Zero-point energy of ⁶⁹Ga₂ from local energies

The ³Σ⁻ state of ⁶⁹Ga₂, not rotating and with electron spin ignored, is modelled in cm⁻¹ on the whole line by

H = −0.9587 d²/dx² + V, V = 13180y² + 600y³ + 300y⁴, y = 1 − e⁻ˣ < 1.

Here x = 1.4(r − 2.436) for a bond length r in Å, and the reduced mass 34.463 u gives the kinetic coefficient K = 0.9587. V was fitted to CCSD(T)/def2-TZVPP energies from 2.23 to 2.86 Å (rms error 0.2 cm⁻¹ about its unrounded minimum) and made to keep a single well outside that range; the rounded numbers define H.

Enclose the lowest eigenvalue E₀, and test the spectroscopic formulas for ⁶⁹Ga₂ against it. All claims are about this model, not about experiment.

Bounds, including any figure marked "at least", are rounded outwards (lower ones down, upper ones up). Slacks and percentages come from the printed numbers.

Expanding, V = 13180(x² − 0.9545x³ + 0.5378x⁴ + …). Perturbation theory then gives levels Y₀₀ + ωₑ(v + ½) − ωₑxₑ(v + ½)², with ωₑ = 2√(0.9587·13180) = 224.8169567, ωₑxₑ = 0.8642276 and Dunham's constant Y₀₀ = 0.0022931.

A Morse curve D(y − η)² has levels (2v + 1)√(KD)(1 − η) − K(v + ½)². With D = 12885 and η = −0.0002, V minus that curve is about −0.0005154 − 5.154y + 295y² + 600y³ + 300y⁴, which is at least −0.023 (lowest at y = 0.009). So

E₀ ≥ √(0.9587·12885)·1.0002 − 0.9587/4 − 0.023 ≥ 110.90.

For A = d/dx + W(y), H = K A†A + U with U = V − KW² + K(1 − y)dW/dy, so E₀ ≥ min U. A linear W repeats the Morse comparison. A term wy² in W would cancel the 600y³ at w ≈ 2.67, and keeps U bounded below for |w| < √(300/0.9587) = 17.7. Take

W = −0.47724 + 117.25y + 2.67y²,
U ≈ 112.1892 + 0.002665y − 2.464y² − 0.2565y³ + 293.2y⁴.

U has minima 112.1839 at y = −0.065 and 112.1841 at y = 0.065, so E₀ ≥ 112.183. That removes 99% of the Morse bound's slack. It is still 0.012 under the best upper bound below, 112.1946792. In an uncertified grid solution the discarded K⟨A†A⟩ accounts for under 10⁻⁵ cm⁻¹, and the rest is the mean of U above the bound.

From above, take φ = exp(−116.83x − 117.3e⁻ˣ). Integrating by parts, 234.6⟨yⁿ⁺¹⟩ = (0.94 − n)⟨yⁿ⟩ + n⟨yⁿ⁻¹⟩, so ⟨y⟩ = 0.004007, ⟨y²⟩ = 0.0042615498, ⟨y³⟩ = 1.490×10⁻⁵ and ⟨y⁴⟩ = 5.4365×10⁻⁵. The kinetic energy is 0.9587·116.83/2, and

E₀ ≤ ⟨H⟩ ≈ 56.002461 + 56.167227 + 0.008942 + 0.016309, at most 112.19494.

The local energy Hφ/φ ≈ 112.244 − 6.747y − 11.03y² + 600y³ + 300y⁴ has variance σ² = 0.17036. Also V ≥ 12890(y + 0.0005)² − 0.2, which puts E₁ above 331.3. Temple's inequality, E₀ ≥ ⟨H⟩ − σ²/(E₁ − ⟨H⟩), then lowers ⟨H⟩ by 0.17036/(331.3 − 112.19494) ≈ 0.000778, to E₀ ≥ 112.19416.

Now multiply φ by a polynomial F(y). Any positive ψ gives Barta's bound E₀ ≥ min Hψ/ψ, which is the factorization with W = −ψ′/ψ; a linear program chooses F for it. Temple's bound uses the F of lowest energy (Ritz's). Each slack is the distance below 112.1946792, relative to the anharmonic shift |E₀ − ωₑ/2| = 0.214.

degree ≤ | Barta | slack | Temple | slack | Ritz (upper) | time
0 | −408.84 | 243000% | 112.19416 | 0.24% | 112.19494 | 200 ms
2 | 111.22 | 455% | 112.19419 | 0.23% | 112.19492 | 400 ms
4 | 112.162 | 15% | 112.1946786 | 0.00028% | 112.1946793 | 500 ms
6 | 112.1935 | 0.55% | 112.1946791 | 4.7×10⁻⁵% | 112.1946792 | 700 ms
8 | 112.194661 | 0.0085% | 112.1946791 | 4.7×10⁻⁵% | 112.1946792 | 1.2 s

Barta's certificate for degree ≤ 6 is F = 1 + 0.007345y + 0.02639y² − 0.8691y³ − 0.99y⁴ − 0.67y⁵ + 1.5y⁶. Its local energy dips to 112.19361 at y = −0.128, 112.19351 at y = −0.011 and 112.19350 at y = 0.097, while φ has an rms width of 0.065 in y. Sturm's theorem shows that neither F nor (H − 112.1935)(Fφ)/φ has a root with y ≤ 1.

Barta's bound passes Temple's for φ alone at degree 8. For ⁶⁹Ga₂ the best enclosure is 112.1946791 ≤ E₀ ≤ 112.1946792 cm⁻¹. Hence ωₑ/2 = 112.408 is too high by at least 0.21, ωₑ/2 − ωₑxₑ/4 = 112.19242 is too low by at least 0.0022 and ωₑ/2 − ωₑxₑ/4 + Y₀₀ = 112.1947146 is too high by at least 3.5×10⁻⁵.

Gaps and ratios use the printed bounds unless stated. Intermediate decimals and uncertified values are each rounded from full precision, but the tested formulas use the printed constants. The final lower bound is the table's at degree 6, and the worked certificates are lower rungs.